Quantum Max Cut on a graph with 7 vertices and 10 edges

On 7 qubits, hᵢⱼ = (1 − SWAPᵢⱼ)/2 projects on a singlet. Bound the top eigenvalue λ of Σ hᵢⱼ over the 10 edges 1–2, 1–4, 2–3, 3–4, 3–6, 3–7, 4–5, 5–6, 5–7, 6–7.

Bounds are rounded outwards (lower ones down, upper ones up). Percentages come from the printed bounds, and the share of λ that the matching achieves is rounded down.

Any state's score bounds λ from below. A maximum cut, {1,3,5} | {2,4,6,7}, misses 6–7, and scores 9/2 as a product state. Singlets on the matching 2–3, 4–5, 6–7 leave 1/4 on the other edges, and score 3 + 7/4 = 4.75.

From above, a star of d edges has Σh ≤ (d+1)/2, so the positive parts of 2⟨h⟩ − 1 form a fractional matching. Its dual, yᵢ + yⱼ ≥ 1 with y = 1/2 on every vertex, gives λ ≤ (10 + 3.5)/2 = 6.75.

Squares of Hermitian operators are nonnegative, and expand by h² = h and {hᵢⱼ, hᵢₖ} = (hᵢⱼ + hᵢₖ − hⱼₖ)/2.
  (7 − 5h₁₂ − 4h₁₄)² = 49 − 35h₁₂ − 30h₁₄ − 10h₂₄, weight 9
  (5 − 4h₁₂ − 3h₂₃)² = 25 − 18h₁₂ − 15h₂₃ − 6h₁₃, weight 8
  (9 − 4(h₂₃ + h₃₆ + h₃₇) − 3h₃₄)² = 81 − 34(h₂₃ + h₃₆ + h₃₇) − 27h₃₄ − 6(h₂₄ + h₄₆ + h₄₇) − 8(h₂₆ + h₂₇ + h₆₇), weight 10
  (2 − (h₁₄ + h₃₄ + h₄₅))² = 4 − 2(h₁₄ + h₃₄ + h₄₅) − 0.5(h₁₃ + h₁₅ + h₃₅), weight 95
  (2 − (h₄₅ + h₅₆ + h₅₇))² = 4 − 2(h₄₅ + h₅₆ + h₅₇) − 0.5(h₄₆ + h₄₇ + h₆₇), weight 134
  (3 − 2(h₃₆ + h₃₇ + h₆₇))² = 9 − 6(h₃₆ + h₃₇ + h₆₇), weight 20
  (3 − 2(h₅₆ + h₅₇ + h₆₇))² = 9 − 6(h₅₆ + h₅₇ + h₆₇), weight 32
The weighted sum is ≥ 0, with constant 9×49 + 8×25 + 10×81 + 95×4 + 134×4 + 20×9 + 32×9 = 2835. Dropping non-edges, each coefficient of −h should reach 460:
  1–2: 9×35 + 8×18 = 459, short by 1
  1–4: 9×30 + 95×2 = 460
  2–3: 8×15 + 10×34 = 460
  3–4: 10×27 + 95×2 = 460
  3–6, 3–7: 10×34 + 20×6 = 460
  4–5: 95×2 + 134×2 = 458, short by 2
  5–6, 5–7: 134×2 + 32×6 = 460
  6–7: 10×8 + 134×0.5 + 20×6 + 32×6 = 459, short by 1
Since h ≤ 1, λ ≤ (2835 + 4)/460 < 6.1718.

Diagonalization certifies 5.87397 ≤ λ ≤ 5.87398. Measured from the lower end, the stars are 15% off and these squares 5.1%. At level k of a hierarchy, a semidefinite program finds the best sum of squares of degree-k polynomials in Paulis or swaps:
  Pauli level 1 (16 moments): λ ≤ 8.5001, 45% off
  swap level 1 (81 moments): λ ≤ 5.9170, 0.73% off
  Pauli level 2 (81 moments): λ ≤ 5.8825, 0.15% off
  swap level 2 (141 moments, 0.8 s): λ ≤ 5.87398, <0.001% off

Uncertified ⟨h⟩ at swap level 1 (in brackets, the top eigenstate), for one edge of each symmetry class: 0.80 (0.79) on 1–2, 0.66 (0.66) on 1–4, 0.62 (0.59) on 2–3, 0.59 (0.61) on 3–4, 0.59 (0.63) on 3–6, 0.64 (0.59) on 4–5, 0.63 (0.69) on 5–6, 0.15 (0.00) on 6–7. The relaxation puts 7.583 on the 21 pairs within {1…7}, where a total spin ≥ 1/2 allows (7 − 1)(7 + 3)/8 = 7.5. That constraint alone gives 5.8976, closing 45% of the gap.

Total spin 7/2 scores 0. For each lower total spin S, the top eigenvalue, and its bound from swap level 1 with ⟨hS²⟩ = S(S+1)⟨h⟩ imposed:
  S = 5/2, irrep [6,1], dimension 7 − 1 = 6: 2.889; bound 2.889
  S = 3/2, irrep [5,2], dimension 21 − 7 = 14: 4.774; bound 4.808
  S = 1/2, irrep [4,3], dimension 35 − 21 = 14: 5.874; bound 5.893
Only S = 1/2 has a bound reaching λ.

By the printed squares alone, the matching achieves 4.75/6.1718 ≥ 76.9% of λ.